Three proposed lower bounds for one electron and charges 1/2 and 1/4 at R = 5

In atomic units and in the continuum, h = −∇²/2 − 1/(2r₁) − 1/(4r₂), with the centres fixed 5 apart. E is its lowest level.
Test these claims.
(a) The 1s orbital of the first centre is that atom's exact ground state, so perturbing it to first order gives E ≥ −1/8 − (1/4)·(1 − 3.5·e^(−5))/5.
(b) Each centre binds the electron by at most its own 1s energy, so E ≥ −1/8 − 1/32.
(c) Give the centres 1/2 and 1/2 of the kinetic energy: E ≥ −(1/8)/(1/2) − (1/32)/(1/2).

Final and intermediate bounds are rounded outwards (lower ones down, upper ones up) unless marked otherwise, with their coefficients and those of P rounded in the safe direction. Gaps come from the printed bounds.

1. A bound that holds. Put ξ = (r₁ + r₂)/5, η = (r₂ − r₁)/5, x = (1 − η)/2 and ψ = (ξ + c)^σ·e^(βη − pξ)P(x), with σ = 3.75/(2p) − 1. Then hψ/ψ + 2p²/5² = (GP/P − f)/(2r₁r₂), where y = 1/(ξ + c),
f = σ[2pc + σ + 1 − 2(p(c² − 1) + cσ)y + (σ − 1)(c² − 1)y²] and GP = x(1 − x)(4(p² − β²)P + 4βP′ − P″) + (1 − 2x)((2β − 1.25)P − P′).
By Barta's inequality, P > 0 and GP ≥ P·max f prove that h is at least −2p²/R², with R the distance between the centres. P comes from the power series, and a polynomial is nonnegative on [0, 1] if its coefficients' running sums are.
At p = 1.5, σ = 3.75/3 − 1 = 0.25, and c = 0.9 gives f ≤ 0.988 + 0.03y + 0.036y² ≤ 1.014 for 0 < y ≤ 1/1.9.
With β = 0.7, P = 1 − 0.864x + 0.834x² − 0.166x³ + 0.237x⁴ has GP − 1.014P = 0.003296x + 0.003664x² − 0.001656x³ + 1.593832x⁴ + 0.11162x⁵ − 1.66848x⁶, with running sums 0, 0.003296, 0.00696, 0.005304, 1.599136, 1.710756, 0.042276.
So E ≥ −2·1.5²/5² = −0.18.

2. A trial state. Take e^(−1.4ξ)Y with Y = 1 + 0.8η + 0.7η² + 0.3η³. The volume element is (ξ² − η²)dξ dη. So for charges Z₁ and Z₂ and a decay rate w in ξ, ⟨h⟩ = 2⟨w²(ξ² − 1) + (1 − η²)Y′²/Y² − R(Z₁ + Z₂)ξ − R(Z₁ − Z₂)η⟩/(R²⟨ξ² − η²⟩), with separate averages over ξ and η. The weight e^(−2.8ξ) on ξ > 1 gives ⟨ξ⟩ = 19/14 and ⟨ξ²⟩ = 193/98. Also
Y² = 1 + 1.6η + 2.04η² + 1.72η³ + 0.97η⁴ + 0.42η⁵ + 0.09η⁶ and (1 − η²)Y′² = 0.64 + 2.24η + 2.76η² + 0.28η³ − 2.59η⁴ − 2.52η⁵ − 0.81η⁶.
The weight Y² has mean 1651/875 on |η| < 1, and gives ⟨η⟩ = 4921/9906, ⟨η²⟩ = 2336/4953 and ⟨(1 − η²)Y′²/Y²⟩ = 1621/3302. So
⟨h⟩ ≈ 2(1.4²·0.96939 + 0.490915 − 3.75·1.35714 − 1.25·0.496770)/(5²(1.96939 − 0.471633)), and ⟨h⟩ ≤ −0.17729.

3. The claims.
(a) comes to −0.17383 (rounded down), and is false: the trial state lies at least 0.00346 below it. E is concave in the second charge, so its tangent is an upper bound.
(b) comes to −0.15625, and is false: the trial state lies at least 0.02104 below it. Each 1s energy uses the whole kinetic energy, and h has it only once.
(c) comes to −0.3125, and is sound. The best share for the first is 2/3, which gives −9/32.

Result: −0.18 ≤ E ≤ −0.17729. Relative to the trial state's total binding, 0.17729, the gaps are 1.5% (local energy) and 76.3% (claim (c)).